Bound states of a network with six attractive vertices and one lead

The wires are AG, CD, DE, EF, FG, FH of length 1; AB of length 2; BC, CE of length 3. A half-infinite lead starts at C. A continuous ψ has the energy ∫ψ′² + Σαψ(vertex)², with α = −2 at B, E and H; α = −1 at A, D and F; α = 0 at C; α = 1 at G. Count the levels λ = −κ² below the continuum, and bound them.

Bounds on λ and κ are rounded outwards (lower ones down, upper ones up), and for the supersolution κ coth κℓ is rounded down and κ/sinh κℓ up. Percentages and factors come from the printed bounds, and are rounded up.

For given vertex values, named after the vertices, the least energy is approached with ψ linear on the wires and nearly constant on the leads:

A²/2 − 7B²/6 + 5C²/3 + D² + E²/3 + 2F² + 3G² − H² − AB − 2AG − 2BC/3 − 2CD − 2CE/3 − 2DE − 2EF − 2FG − 2FH
= −(H + F)² + (1/2)(A − B − 2G)² − (5/3)(B + C/5 + 3G/5)² + (D − C − E)² + (11/15)(C − 20E/11 + 3G/11)² − (34/11)(E + 11F/34 − 2G/17)² + (113/34)(F − 38G/113)² + (137/113)G².

With three negative squares, there are exactly three negative levels.

Cutting every wire at its midpoint lowers all levels, and forcing ψ = 0 at a vertex's neighbours raises the lowest. Either way, each attractive vertex is left at the centre of a star, whose κ solves one equation.

vertex | cut star | pinned star
A | κ[tanh(κ/2) + tanh(κ)] = 1, κ ≤ 0.888 | unbound: Σ1/ℓ = 3/2 ≥ 1
B | κ[tanh(κ) + tanh(3κ/2)] = 2, κ ≤ 1.142 | κ[coth(2κ) + coth(3κ)] = 2, κ ≥ 0.977
D | κ[2 tanh(κ/2)] = 1, κ ≤ 1.044 | unbound: Σ1/ℓ = 2 ≥ 1
E | κ[2 tanh(κ/2) + tanh(3κ/2)] = 2, κ ≤ 1.059 | unbound: Σ1/ℓ = 7/3 ≥ 2
F | κ[3 tanh(κ/2)] = 1, κ ≤ 0.84 | unbound: Σ1/ℓ = 3 ≥ 1
H | κ[tanh(κ/2)] = 2, κ ≤ 2.4 | κ[coth(κ)] = 2, κ ≥ 1.91

So −5.76 ≤ λ₁ ≤ −3.64.

For given vertex values, the least energy plus κ²∫ψ² is a quadratic form. Its matrix Q has the diagonal α + κ×(leads) + Σκ coth κℓ and the off-diagonals −κ/sinh κℓ. At κ = 1.99, (κ coth κℓ, κ/sinh κℓ) is (2.065, 0.555) for ℓ = 1; (1.991, 0.075) for ℓ = 2; (1.990, 0.011) for ℓ = 3. Rounded down and applied to (1, 1, 1, 1, 1, 6, 1, 52), Q gives

A: 3.056×1 − 0.075×1 − 0.555×1 = 2.426
B: 1.981×1 − 0.075×1 − 0.011×1 = 1.895
C: 8.035×1 − 0.011×(1 + 1) − 0.555×1 = 7.458
D: 3.130×1 − 0.555×(1 + 1) = 2.02
E: 4.120×1 − 0.011×1 − 0.555×(1 + 6) = 0.224
F: 5.195×6 − 0.555×(1 + 1 + 52) = 1.2
G: 5.130×1 − 0.555×(1 + 6) = 1.245
H: 0.065×52 − 0.555×6 = 0.05

Such a positive vector with no negative row (a supersolution) makes Q positive semidefinite, so λ₁ ≥ −3.9601. In general Q has one negative pivot for each level below −κ². Take the pivots from A to H.

At κ = 1.985 they are 3.05, 1.97, 8.02, 3.08, 4.01, 5.11, 4.96, 0.00012, and at 1.984 the negative one is H's −0.00086, so −3.9403 ≤ λ₁ ≤ −3.9362.
At κ = 1.014 they are 1.37, 0.015, 3.73, 1.45, 1.14, 2.33, 0.365, −1.33, and at 1.013 the negative ones are G's −0.16 and H's −0.14, so −1.0282 ≤ λ₂ ≤ −1.0261.
At κ = 0.734 they are 0.990, −0.560, 3.46, 1.10, 0.259, −0.721, 3.62, 0.037, and at 0.733 the negative ones are B's −0.56, F's −0.77 and H's −0.0020, so −0.5388 ≤ λ₃ ≤ −0.5372.

Against those upper bounds, κ² of the deepest cut stars overstates the binding energies by at most 47%, 28% and a factor of 2.1, and the supersolution, with κ set just above the numerical ground state's, overstates the first by at most 0.61%.

With R the inverse of the zero-energy form's matrix, changing one α by −1/Rᵥᵥ makes that form singular, and a level passes through zero.

vertex | α | Rᵥᵥ | the count becomes
A | −1 | 432/137 | 4 for α < −569/432 ≈ −1.32
B | −2 | −46/137 | 2 for α ≥ 45/46 ≈ 0.978
C | 0 | 62/137 | 4 for α < −137/62 ≈ −2.21
D | −1 | 13/137 | 4 for α < −150/13 ≈ −11.5
E | −2 | −40/137 | 2 for α ≥ 57/40 ≈ 1.43
F | −1 | 54/137 | 4 for α < −191/54 ≈ −3.54
G | 1 | 113/137 | 4 for α < −24/113 ≈ −0.212
H | −2 | −83/137 | 2 for α ≥ −29/83 ≈ −0.349